Lower bounds from spin-reflection positivity for a C₁₀H₁₀ hydrocarbon with one hexagon in the Pariser–Parr–Pople model

The molecule is C₁₀H₁₀, with the SMILES C=CC=C1C=CC(=C)C=C1. Its 10 carbons, numbered in that order, have one π orbital each, and the 10 bonds are 1–2–…–8, 9–10, 4–10 and 7–9. The Hamiltonian is H = −Σ tᵢⱼhᵢⱼ + U Σ nᵢ↑nᵢ↓ + Σ Vᵢⱼ(nᵢ − 1)(nⱼ − 1), where hᵢⱼ = Σσ (c†ᵢσ cⱼσ + h.c.) hops along a bond. The hopping tᵢⱼ is 2.2 eV on 2–3, 4–5, 4–10, 6–7 and 7–9, and 2.6 eV on the other bonds, with U = 11.13 eV. The geometry is idealized as flat, with bonds of 1.4 Å, regular rings, radial bonds from the rings and 120° angles in the chains; 1–2–3–4 and 2–3–4–10 are trans. The last sum has each pair of atoms once. At r Å apart, Vᵢⱼ is the Mataga–Nishimoto form U/(1 + Ur/14.4) rounded to 0.01 eV, which at the shortest distances gives 5.35 eV at 1.40 Å, 3.87 eV at 2.425 Å and 3.52 eV at 2.80 Å.

E(M) is the lowest energy of this finite lattice model with 10 π electrons and Sᶻ = M, that is, with total spin at least M. We certify these energies and the spin gap.

Bounds are rounded outwards (lower ones down, upper ones up), unless marked ≈. Differences and percentages come from the printed numbers, and errors marked < are rounded up.

Atoms 1, 3, 5, 7 and 10 form one sublattice, against five in the other, and we start from half the difference, M = 0. Exchange particles and holes for the down spins, with a sign on one sublattice. A state becomes a 252×252 matrix W, indexed by the occupations a of five up electrons and b of five down holes. H acts as L(W) = TW + WT + D∘W, where T is the spinless hopping, ∘ multiplies entries, and D(a, b) = ½Σᵢⱼ Vᵢⱼ(aᵢ − bᵢ)(aⱼ − bⱼ) with Vᵢᵢ = 11.13 eV. Moving one electron from atom 1 to 2 costs D = 11.13 − 5.35 = 5.78 eV. The matrix V has no eigenvalue below 4.54 eV, so the cross term −a·Vb is minus a Gram matrix.

Replacing a Hermitian W by |W| can't raise that term and changes no other, so some lowest state has W₀ ⪰ 0 (Lieb). If W ≻ 0 and L(W) ⪰ eW, then E(0) tr(W₀W) = tr(W₀L(W)) ≥ e tr(W₀W). This matrix form of Barta's bound needs only 252×252 factorizations for 63,504 amplitudes. The Hückel levels are ±5.2152, ±3.9782, ±2.7524, ±2.6000 and ±0.8003 eV. W = 1 has L(W) = 2T, so the lowest five give e ≈ 2×(−15.3461) = −30.6922 eV. The best determinant found gives −16.42537 eV and a converged Lanczos vector −18.72173 eV. Errors below are measured from the latter, as shares of the correlation energy between the two, 2.29636 eV.

The matrix exp(−βT) is a projected spin-density-wave state, and multiplying its entries by exp(−gD), a Jastrow factor, keeps it positive (β and g are in 1/eV). With tr W² = 1 and δ = 10⁻⁷ added to the diagonal, the largest e and the Rayleigh quotient bracket E(0) (a dash is below −100):

β | g = 0 | g = 0.02 | g = 0.05 | g = 0.07 | g = 0.1
0.15 | [−22.3, −13.4] | [−22.8, −12.6] | [−23.7, −11.3] | [−24.3, −10.4] | [−25.0, −9.1]
0.3 | [−63, −17.0] | [−25.4, −16.9] | [−20.5, −16.4] | [−21.1, −15.7] | [−22.1, −14.5]
0.4 | [–, −17.2] | [−56, −17.6] | [−20.0, −17.6] | [−20.1, −17.3] | [−21.1, −16.4]
0.7 | [–, −16.4] | [–, −17.4] | [−39, −18.30] | [−24.0, −18.50] | [−22.0, −18.25]
1.5 | [–, −15.5] | [–, −16.7] | [−67, −17.91] | [−52, −18.31] | [−40, −18.37]
3 | [–, −15.2] | [–, −16.5] | [–, −17.73] | [–, −18.17] | [–, −18.27]

The best lower bound here, at β = 0.4 and g = 0.05, errs by 56%, and the best upper bound, at β = 0.7 and g = 0.07, by 9.7%. Lanczos vectors grown from W = 1 needn't be positive, so δ is tuned for their lower bounds.

steps | least eigenvalue of W | δ | E(0) ≥ | error | E(0) ≤ | error
4 | −0.04 | 0.1 | −22.91 | 182% | −15.483 | 141%
8 | −0.01 | 0.1 | −20.98 | 98% | −18.471 | 11%
12 | −0.002 | 0.01 | −21.51 | 121% | −18.706 | 0.68%
16 | −3×10⁻⁴ | 0.003 | −19.72 | 43% | −18.72093 | 0.035%
24 | −10⁻⁵ | 10⁻⁴ | −18.756 | 1.5% | −18.72173 | <0.0005%

After 73 Lanczos steps, W's eigenvalues begin 0.839, 0.330, 0.212, 0.183 and 0.172. With δ = 10⁻⁷ it proves −18.72176 ≤ E(0) ≤ −18.72173 eV, in 0.4 s. Other sectors go the same way.

M | size of W | free electrons | E(M) ≥ | E(M) ≤ | E(M) − E(M − 1)
0 | 252 | −30.6922 | −18.7218 | −18.7217 | –
1 | 210 | −29.0916 | −17.6180 | −17.6179 | [1.1037, 1.1039]
2 | 120 | −23.8916 | −14.4930 | −14.4929 | [3.1249, 3.1251]
3 | 45 | −18.3868 | −10.8677 | −10.8676 | [3.6252, 3.6254]
4 | 10 | −10.4304 | −5.9096 | −5.9095 | [4.9580, 4.9582]
5 | 1 | 0.0000 | 0.0000 | 0.0000 | [5.9095, 5.9096]

So the ground state is a singlet, and the lowest state of higher spin is 1.1037 to 1.1039 eV above it, against 1.6006 eV for free electrons.